Temple and Lehmann bounds for the attractive Hellmann potential in the s wave

In the continuum in three dimensions, H = −½∇² + V(r) in atomic units, with V(r) = −(1 + 10e^(−0.2r))/r. Bound the lowest level E with ℓ = 0, using N-term polynomials in r times r e^(−10r) or in r² times r e^(−35r²) as reduced radial functions. Errors are relative to the binding energy.

Bounds are rounded outwards (lower ones down, upper ones up), and Temple's parameter ρ is rounded down. Errors and the gap come from the printed numbers; errors marked "under" are worst cases, rounded up.

Temple's bound, E ≥ ⟨H⟩ − σ²/(ρ − ⟨H⟩) with σ² = ⟨H²⟩ − ⟨H⟩², follows from (H − E)(H − ρ) ≥ 0. It needs a ρ above ⟨H⟩ and no higher than the rest of this sector's spectrum. Interval arithmetic shows V ≥ −11/r. That Coulomb potential, a constant plus ½[−b/r] with b = 22, adds ½[−b²/(2n + 2)²] to that constant for n nodes. It therefore has its second level at ½[−(22/4)²] ≈ −15.13, so take ρ = −16. For reference, node counting gives −58.5269498 < E < −58.5269497. The tables give the N-term Ritz upper bound, that state's variance and Temple bound, and Lehmann's lower bound. Brackets give errors from the middle of the node count's interval.

For u = r e^(−10r), Hu/u = 9/r − 50 − 10e^(−0.2r)/r. ⟨1/r⟩ = 10 and ⟨e^(−0.2r)/r⟩ = 100000/10201 ≈ 9.8029605, so ⟨H⟩ ≈ −58.029605. The square is 81/r² − 900/r + 2500 − 180e^(−0.2r)/r² + 1000e^(−0.2r)/r + 100e^(−0.4r)/r², so ⟨H²⟩ ≈ 16200.000 − 9000.000 + 2500.000 − 35643.564 + 9802.960 + 19607.843 ≈ 3467.239 and σ² ≈ 99.804. Temple subtracts 99.804/42.030 ≈ 2.375.
With u normalized and ru added, the matrices of 1, H and H² are S ≈ [[1, 0.15], [0.15, 0.03]], H ≈ [[−58.0296, −8.2059], [−8.2059, −1.09147]] and G ≈ [[3467.24, 552.128], [552.128, 136.614]]. From the unrounded entries, Ritz's equation is λ² + 49.411763λ − 533.22883 ≈ 0. Lehmann's bound, the best Temple bound in the span, is the root below ρ of det(G − ρH − λ(H − ρS)), here λ² − 208.97474λ − 15657.466 ≈ 0.
N | Ritz | its σ² | its Temple bound | Lehmann
1 | −58.029 (0.85%) | 99.8 | −60.5 (3.4%) | −60.5 (3.4%)
2 | −58.5231 (0.0066%) | 1.66 | −58.563 (0.062%) | −58.5313 (0.0074%)
3 | −58.526931 (0.000032%) | 0.0121 | −58.52722 (0.00046%) | −58.526975 (0.000043%)
4 | −58.52694967 (under 3×10⁻⁷%) | 0.0000674 | −58.5269513 (2.6×10⁻⁶%) | −58.52694990 (under 4×10⁻⁷%)
At N = 4, the Ritz state's innermost 1% of probability carries 80% of σ², and its outermost 1% carries 4%.

For u = r e^(−35r²), Hu/u = −1/r + 105 − 2450r² − 10e^(−0.2r)/r. ⟨1/r⟩ = 2√70/√π ≈ 9.440697, ⟨r²⟩ = 3/140 ≈ 0.02142857 and ⟨e^(−0.2r)/r⟩ ≈ 9.243366, so ⟨H⟩ ≈ −49.3744. The square is 1/r² − 210/r + 11025 + 4900r − 514500r² + 6002500r⁴ + 20e^(−0.2r)/r² − 2100e^(−0.2r)/r + 49000r e^(−0.2r) + 100e^(−0.4r)/r², so ⟨H²⟩ ≈ 140 − 1983 + 11025 + 661 − 11025 + 4594 + 2763 − 19411 + 6402 + 13630 ≈ 6796 and σ² ≈ 4358. Temple subtracts 4358/33.37 ≈ 130.6.
Adding r²u gives S ≈ [[1, 0.0214286], [0.0214286, 0.000765306]], H ≈ [[−49.3744, −1.06644], [−1.06644, −0.0114244]] and G ≈ [[6796.06, 83.9025], [83.9025, 3.09368]]. From the unrounded entries, Ritz's equation is λ² + 11.4539λ − 1872.53 ≈ 0. Lehmann's is λ² + 8.17937λ − 23623.5 ≈ 0.
N | Ritz | its σ² | its Temple bound | Lehmann
1 | −49.37 (16%) | 4358 | −180 (208%) | −180 (208%)
2 | −49.37 (16%) | 4320 | −179 (206%) | −157.9 (170%)
3 | −54.5 (6.9%) | 4100 | −161 (175%) | −122.1 (109%)
4 | −54.7 (6.5%) | 4267 | −165 (182%) | −116.8 (99.6%)
6 | −56.2 (4.0%) | 4250 | −162 (177%) | −102.0 (74%)
8 | −56.9 (2.8%) | 4180 | −160 (173%) | −93.8 (60%)
At N = 8 (1.3 s), the Ritz state's innermost 1% of probability carries 82% of σ², and its outermost 1% carries 1%.

With ρ = −16, the tables give at best −58.52694990 ≤ E ≤ −58.52694967, a gap of 3.9×10⁻⁷%.